Classical spins with compass and off-diagonal terms on the Lieb lattice, with J₁, K₁ and Γ₂

The infinite Lieb lattice consists of the integer points (x, y) with no odd coordinate (type A) or one (type B), with metric R² = x² + y². Each site has a classical unit vector S in three dimensions, and each pair of class 1 has the energy J₁ S·S′ + K₁(n·S)(n·S′) and each pair of class 2 has the energy −Γ₂ n_αn_β(S_αS′_β + S_βS′_α). For the separation (x, y) from S to S′, n is the shortest integer vector along (x, y, 0), and α, β are the axes on which n is not zero.

class | R² | example | pairs per site
1 | 1 | (0,0) to (1,0), A–B | 4/3
2 | 2 | (1,0) to (0,1), B–B | 4/3

Bound the ground-state energy per site, E₀, for (J₁, K₁, Γ₂) = (2, −6, 3), (−6, 5, −1), (2, 5, 3) and (−2, 3, −3).

Decimal bounds are rounded outwards (lower ones down, upper ones up). Gaps come from the printed bounds.

The Luttinger–Tisza method relaxes |S| = 1 on every site to ⟨|S|²⟩ = 1 on average. The energy is then a quadratic form in Fourier modes, so E₀ ≥ min λ(k), where λ is the lowest eigenvalue of Λ = ½ Σ M e^(ik·r), summed over the separations r from one sublattice to another, with M the matrix of a bond S·MS′. Here k·r = ux + vy, and the sublattices are those of (0,0), (0,1) and (1,0). The nonzero upper entries are
Λ(1x,2x) = Λ(1z,2z) = J₁ cos v
Λ(1x,3x) = J₁ cos u + K₁ cos u
Λ(1y,2y) = J₁ cos v + K₁ cos v
Λ(1y,3y) = Λ(1z,3z) = J₁ cos u
Λ(2x,3y) = Λ(2y,3x) = 2Γ₂ sin u sin v

Symmetric points of the zone, with some exact eigenvalues, are:
k₁ = (0°, 0°)
k₂ = (90°, 0°): −J₁ − K₁, −J₁ (×2), 0 (×3), J₁ (×2), J₁ + K₁
k₃ = (90°, 90°): −2Γ₂ (×2), 0 (×5), 2Γ₂ (×2)

For (2, −6, 3), the largest singular value of M is 4 in class 1 and 3 in class 2, so term by term E₀ ≥ −(4/3)·4 − (4/3)·3 = −28/3.
In floating point, λ = −4.4721, −4, −6 at the symmetric points. The least found is −6, at k₃. A grid of N steps along each reciprocal period misses at most B(2π/N)²/8, where B sums bounds on Λ's second derivatives in those phases. With B = 5, the grids N = 8, 64, 8192 (refined only where needed, in interval arithmetic) each have the least λ = −6, and so prove E₀ ≥ −6.39, −6.0061, −6.0001.
Lyons and Kaplan fix ⟨|S|²⟩ on each type of site, so a shift of Λ’s diagonal that sums to zero costs unit spins nothing. Adding −16/9 on A and 8/9 on B lifts the least λ to −46/9, at k₁ and k₃. With B = 5, the grid N = 2048 has the least λ = −46/9, and so proves E₀ ≥ −5.1112, in 8 s.
Coplanar spins, optimized in the 6-site cell with periods (2,2), (2,−2) (directions not listed), have energies per site, coupling by coupling, of (0.4446, −2.6670, −2.8887) and E ≤ −5.1111. So −5.1112 ≤ E₀ ≤ −5.1111. Relative to the size of the upper bound, the gaps were 83% (terms), 17% (Luttinger–Tisza) and 0.0020% (Lyons–Kaplan, all from the grid and rounding).

For (−6, 5, −1), the largest singular value of M is 6 in class 1 and 1 in class 2, so term by term E₀ ≥ −(4/3)·6 − (4/3)·1 = −28/3.
Here λ = −8.4853, −6, −2 at the symmetric points. The least found is −8.4853, at k₁. With B = 4, the grids N = 8, 64, 8192 each have the least λ = −8.485281, and so prove E₀ ≥ −8.80, −8.4902, −8.4853. The eigenvector at (0°, 0°) would need |S|² = (3/2, 3/4, 3/4) on the sublattices.
Adding 4 on A and −2 on B lifts the least λ to −8, at k₁. With B = 4, the grid N = 8192 has the least λ = −8, and so proves E₀ ≥ −8.0001.
Parallel spins along (0,0,1) have energies (−8, 0, 0) and E = −8. So −8.0001 ≤ E₀ ≤ −8. The gaps were 17% (terms), 6.1% (Luttinger–Tisza) and 0.0013% (Lyons–Kaplan, all from the grid and rounding).

For (2, 5, 3), the largest singular value of M is 7 in class 1 and 3 in class 2, so term by term E₀ ≥ −(4/3)·7 − (4/3)·3 = −40/3.
Here λ = −7.2801, −7, −6 at the symmetric points. The least found is −7.2801, at k₁. With B = 13/2, the grids N = 8, 64, 8192 each have the least λ = −7.2801, and so prove E₀ ≥ −7.79, −7.2880, −7.2802, in 0.2 s.
Adding 32/17 on A and −16/17 on B lifts the least λ to −6.9451, at k₁. With B = 13/2, the grid N = 8192 has the least λ = −6.9451, and so proves E₀ ≥ −6.9452, in 3 s.
Coplanar spins, optimized in the 6-site cell with periods (2,2), (2,−2) (directions not listed), have energies (−2.0002, −3.8894, −1.0548) and E ≤ −6.9444. So −6.9452 ≤ E₀ ≤ −6.9444. The gaps were 92% (terms), 4.8% (Luttinger–Tisza) and 0.012% (Lyons–Kaplan).

For (−2, 3, −3), the largest singular value of M is 2 in class 1 and 3 in class 2, so term by term E₀ ≥ −(4/3)·2 − (4/3)·3 = −20/3.
Here λ = −2.8284, −2, −6 at the symmetric points. The least found is −6, at k₃. With B = 4, the grids N = 8, 64, 8192 each have the least λ = −6, and so prove E₀ ≥ −6.31, −6.0049, −6.0001.
Adding −28/9 on A and 14/9 on B lifts the least λ to −40/9, at k₁ and k₃. With B = 4, the grid N = 8192 has the least λ = −40/9, and so proves E₀ ≥ −4.4445, in 0.2 s.
Noncoplanar spins, optimized in the 6-site cell with periods (2,2), (2,−2) (directions not listed), have energies (−0.88937, 0, −3.55507) and E ≤ −4.4444. So −4.4445 ≤ E₀ ≤ −4.4444. The gaps were 50% (terms), 35% (Luttinger–Tisza) and 0.0023% (Lyons–Kaplan, all from the grid and rounding).